Adsorbed layer on the rectangular lattice, with a hard core, V₂, V₃, V₅ and V₆

The infinite rectangular lattice consists of the integer points (x, y), with metric R² = x² + 2y². Each site has an occupation n = 0 or 1, and H = Σ V nᵢnⱼ, counting each pair once, with couplings labelled by symmetry class. No two particles may form a pair of class 1. The particles model adatoms on the hollow sites of an fcc(110) face, ignoring any lower symmetry of the substrate.

class | R² | example | pairs per site
1 | 1 | (0,0) to (1,0) | 1
2 | 2 | (0,0) to (0,1) | 1
3 | 3 | (0,0) to (1,1) | 2
5 | 6 | (0,0) to (2,1) | 2
6 | 8 | (0,0) to (0,2) | 1

Bound the least energy per site E₀ at each coverage θ from 0 to close packing, for (V₂, V₃, V₅, V₆) = (−5, 4, 2, 1), (3, 1, −1, 1), (12, 7, 2, 13), (20, 16, 4, 5), (5, 2, −4, −5), (20, 3, −5, 1), (8, 7, 7, 1), (6, 3, 1, −1) and (−4, 3, 3, 3).

With spatial averages θ = ⟨n⟩ and P = ⟨nᵢnⱼ⟩, the energy per site is E = V₂P₂ + 2V₃P₃ + 2V₅P₅ + V₆P₆. An inequality that holds in every state of a small cluster can be averaged over all the cluster's symmetry images. That makes it a linear constraint on these moments in any configuration, periodic or not. Below, a, b, c, … are the values on a cluster's sites, in order, and brackets give the classes of their pairs. Coexisting domains of two structures attain the chord between their points (θ, E). Kanamori's method proves a chord to be E₀ by writing E minus the chord as a sum of nonnegative terms.

For (−5, 4, 2, 1), E = −5P₂ + 8P₃ + 4P₅ + P₆. A search of periodic cells suggests these structures, with moments (θ, P₂, P₃, P₅, P₆):
I: the empty lattice; (0, 0, 0, 0, 0); E = 0
II: particles only where x ≡ 0 mod 3 (3-site cell); (1/3, 1/3, 0, 0, 1/3); E = −4/3
III: particles only where x ≡ 0 mod 2 (2-site cell); (1/2, 1/2, 0, 1/2, 1/2); E = 0

On the pair a (0,0), b (0,2) [in class 6], L₁ = ⟨b(1−a)⟩ = θ − P₆ ≥ 0.
On the straight row a (0,0), b (0,1), c (0,2) [ab, bc in class 2; ac in 6], the integer N = a−b+c has ⟨N⟩ = θ and ⟨N²⟩ = 3θ − 4P₂ + 2P₆, so N(N−1) ≥ 0 gives L₂ = θ − 2P₂ + P₆ ≥ 0.
Chord I–II is exact, as E + 4θ = (3/2)L₁ + (5/2)L₂ + 8P₃ + 4P₅ ≥ 0.
On (0,0), (1,0), (2,1) [ab excluded; bc in 3; ac in 5], (a+b+c−1)(a+b+c−2) ≥ 0 gives L₃ = 1 − 3θ + P₃ + P₅ ≥ 0.
Chord II–III is exact, as E − (8θ − 4) = (3/2)L₁ + (5/2)L₂ + 4L₃ + 4P₃ ≥ 0.
On (0,0), (1,0) [excluded], L₄ = ⟨(1−a)(1−b)⟩ = 1 − 2θ ≥ 0.
Also 1/2 − θ = (1/2)L₄, so III is close-packed.

So at chemical potential μ the ground state has θ = 1/3 for −4 < μ < 8. A linear program at fixed θ also bounds E₀, starting from the range that the one-site moment leaves each term alone (Fréchet's inequalities). The table gives its bound at the θ of II and III as larger clusters are admitted, and the worst gap there, relative to |E| = 4/3 of II.

θ | 1/3 | 1/2 | gap
each term alone (Fréchet) | −5/3 | −5/2 | 188%
plus L on ≤ 2 sites | −5/3 | −5/2 | 188%
plus L on ≤ 3 sites | −4/3 | 0 | 0

For (3, 1, −1, 1), E = 3P₂ + 2P₃ − 2P₅ + P₆. The candidates are:
I: θ = 0, E = 0
IV: particles only where x + 2y ≡ 0 mod 4 (4-site cell); (1/4, 0, 0, 1/4, 1/4); E = −1/4
V: particles only where x − y ≡ 0 mod 3 (3-site cell); (1/3, 0, 1/6, 1/6, 0); E = 0
VI: particles only where 2x + y ≡ 0, 1 mod 4 (4-site cell); (1/2, 1/4, 1/4, 1/4, 0); E = 3/4

On (0,0), (2,1), (0,2) [ab, bc in 5; ac in 6], (a−b+c)(a−b+c−1) ≥ 0 gives L₅ = θ − 2P₅ + P₆ ≥ 0.
Chord I–IV is exact, as E + θ = L₅ + 3P₂ + 2P₃ ≥ 0.
On the rectangle a (0,0), b (1,0), c (0,1), d (1,1) [ab, cd excluded; ac, bd in 2; ad, bc in 3], N = a+b+c+d has ⟨N⟩ = 4θ and ⟨N²⟩ = 4θ + 4P₂ + 4P₃, so (N−1)(N−2) ≥ 0 gives L₆ = 1 − 4θ + 2P₂ + 2P₃ ≥ 0.
Chord IV–V is exact, as E − (3θ − 1) = L₅ + L₆ + P₂ ≥ 0.
On the sites of L₃, (a+b−c)(a+b−c−1) ≥ 0 gives L₇ = θ − P₃ − P₅ ≥ 0.
Chord V–VI is exact, as E − ((9/2)θ − 3/2) = (1/2)L₅ + (3/2)L₆ + L₇ + (1/2)P₆ ≥ 0.
So θ = 1/4 for −1 < μ < 3 and θ = 1/3 for 3 < μ < 9/2. At θ = 1/2 the linear program's bound, with Fréchet's inequalities always kept, drops from 3/4 to −1/2 without L₆ and 1/2 without L₇. No other single L matters there.

For (12, 7, 2, 13), E = 12P₂ + 14P₃ + 4P₅ + 13P₆. The candidates are:
I: θ = 0, E = 0
VII: particles only where 2x + y ≡ 0 mod 4 (4-site cell); (1/4, 0, 0, 0, 0); E = 0
VIII: particles only where 3x + 2y ≡ 0, 1 mod 6 (6-site cell); (1/3, 0, 1/6, 0, 0); E = 7/3
VI: θ = 1/2, E = 15/2

Chord I–VII is exact, as E = 12P₂ + 14P₃ + 4P₅ + 13P₆ ≥ 0.
On the parallelogram a (−1,0), b (0,0), c (0,1), d (1,1) [ab, cd excluded; bc in 2; ac, bd in 3; ad in 5], N = a+b+c+d has ⟨N⟩ = 4θ and ⟨N²⟩ = 4θ + 2P₂ + 4P₃ + 2P₅, so (N−1)(N−2) ≥ 0 gives L₈ = 1 − 4θ + P₂ + 2P₃ + P₅ ≥ 0.
Chord VII–VIII is exact, as E − (28θ − 7) = 5L₆ + 2L₈ + 2P₅ + 13P₆ ≥ 0.
On (0,0), (1,1), (0,2) [ab, bc in 3; ac in 6], (a−b+c)(a−b+c−1) ≥ 0 gives L₉ = θ − 2P₃ + P₆ ≥ 0.
Chord VIII–VI is exact, as E − (31θ − 8) = 4L₆ + 4L₈ + L₉ + 12P₆ ≥ 0.
So θ = 1/4 for 0 < μ < 28 and θ = 1/3 for 28 < μ < 31. At θ = 1/2 the linear program's bound drops from 15/2 to 7 without L₉. No other single L matters there.

For (20, 16, 4, 5), E = 20P₂ + 32P₃ + 8P₅ + 5P₆. The candidates are:
I: θ = 0, E = 0
VII: θ = 1/4, E = 0
IX: particles only where 3x + y ≡ 0, 1 mod 6 (6-site cell); (1/3, 1/6, 0, 1/6, 0); E = 14/3
VI: θ = 1/2, E = 15

Chord I–VII is exact, as E = 20P₂ + 32P₃ + 8P₅ + 5P₆ ≥ 0.
Chord VII–IX is exact, as E − (56θ − 14) = 6L₆ + 8L₈ + 4P₃ + 5P₆ ≥ 0.
Chord IX–VI is exact, as E − (62θ − 16) = 2L₂ + 8L₆ + 8L₈ + 3P₆ ≥ 0.
So θ = 1/4 for 0 < μ < 56 and θ = 1/3 for 56 < μ < 62.

For (5, 2, −4, −5), E = 5P₂ + 4P₃ − 8P₅ − 5P₆. The candidates are:
I: θ = 0, E = 0
IV: θ = 1/4, E = −13/4
III: θ = 1/2, E = −4

Chord I–IV is exact, as E + 13θ = 9L₁ + 4L₅ + 5P₂ + 4P₃ ≥ 0.
Chord IV–III is exact, as E − (−3θ − 5/2) = (17/2)L₁ + (7/2)L₅ + (5/2)L₆ + L₇ ≥ 0.
So θ = 1/4 for −13 < μ < −3. At θ = 1/2 the linear program's bound drops from −4 to −9/2 without L₇. No other single L matters there.

For (20, 3, −5, 1), E = 20P₂ + 6P₃ − 10P₅ + P₆. The candidates are:
I: θ = 0, E = 0
IV: θ = 1/4, E = −9/4
V: θ = 1/3, E = −2/3
X: particles only where x + y ≡ 0 mod 2 (2-site cell); (1/2, 0, 1/2, 0, 1/2); E = 7/2

Chord I–IV is exact, as E + 9θ = 4L₁ + 5L₅ + 20P₂ + 6P₃ ≥ 0.
Chord IV–V is exact, as E − (19θ − 7) = L₅ + 7L₆ + 8L₇ + 6P₂ ≥ 0.
Chord V–X is exact, as E − (25θ − 9) = 9L₆ + 10L₇ + L₉ + 2P₂ ≥ 0.
So θ = 1/4 for −9 < μ < 19 and θ = 1/3 for 19 < μ < 25. At θ = 1/2 the linear program's bound drops from 7/2 to −3/2 without L₇ and 3 without L₉. No other single L matters there.

For (8, 7, 7, 1), E = 8P₂ + 14P₃ + 14P₅ + P₆. The candidates are:
I: θ = 0, E = 0
VII: θ = 1/4, E = 0
VIII: θ = 1/3, E = 7/3
X: θ = 1/2, E = 15/2

Chord I–VII is exact, as E = 8P₂ + 14P₃ + 14P₅ + P₆ ≥ 0.
Chord VII–VIII is exact, as E − (28θ − 7) = L₆ + 6L₈ + 8P₅ + P₆ ≥ 0.
Chord VIII–X is exact, as E − (31θ − 8) = 8L₈ + L₉ + 6P₅ ≥ 0.
So θ = 1/4 for 0 < μ < 28 and θ = 1/3 for 28 < μ < 31. At θ = 1/2 the linear program's bound drops from 15/2 to 7 without L₉. No other single L matters there.

For (6, 3, 1, −1), E = 6P₂ + 6P₃ + 2P₅ − P₆. The candidates are:
I: θ = 0, E = 0
XI: particles only at (0,0), with periods (2,0), (0,2) (4-site cell); (1/4, 0, 0, 0, 1/4); E = −1/4
X: θ = 1/2, E = 5/2

Chord I–XI is exact, as E + θ = L₁ + 6P₂ + 6P₃ + 2P₅ ≥ 0.
Chord XI–X is exact, as E − (11θ − 3) = L₁ + 3L₆ + 2P₅ ≥ 0.
So θ = 1/4 for −1 < μ < 11.

For (−4, 3, 3, 3), E = −4P₂ + 6P₃ + 6P₅ + 3P₆. The candidates are:
I: θ = 0, E = 0
XII: particles only where 3x − y ≡ 0, 1 mod 9 (9-site cell); (2/9, 1/9, 0, 0, 0); E = −4/9
II: θ = 1/3, E = −1/3
VI: θ = 1/2, E = 2

Chord I–XII is exact, as E + 2θ = 2L₂ + 6P₃ + 6P₅ + P₆ ≥ 0.
On a (0,0), b (1,0), c (2,0), d (0,1), e (1,1), f (2,1), g (0,2), add these lines, whose means follow the arrows:
  d − (a + b + c + e + f) → −4θ
  be + cf − ad − 2dg → −P₂
  ae + bd + bf + ce → 4P₃
  2(af + fg) + cd → 5P₅
  2ag → 2P₆
  ac − df → 0, in a further class 4, with R² = 4
Over 50 allowed states the least sum is −1, so L₁₀ = 1 − 4θ − P₂ + 4P₃ + 5P₅ + 2P₆ ≥ 0.
Chord XII–II is exact, as E − (θ − 2/3) = (5/3)L₂ + (2/3)L₁₀ + (10/3)P₃ + (8/3)P₅ ≥ 0.
On a (0,−1), b (1,0), c (2,0), d (0,1) [bc excluded; ab, bd in 3; ac, cd in 5; ad in 6], N = a+b+c+d has ⟨N⟩ = 4θ and ⟨N²⟩ = 4θ + 4P₃ + 4P₅ + 2P₆, so (N−1)(N−2) ≥ 0 gives L₁₁ = 1 − 4θ + 2P₃ + 2P₅ + P₆ ≥ 0.
Chord II–VI is exact, as E − (14θ − 5) = 2L₂ + 4L₃ + L₁₁ ≥ 0.
So θ = 2/9 for −2 < μ < 1 and θ = 1/3 for 1 < μ < 14. At θ = 1/2 the linear program's bound drops from 2 to 1 without L₂ and 1 without L₃. No other single L matters there.

The searches whose results were kept took 0.5 s.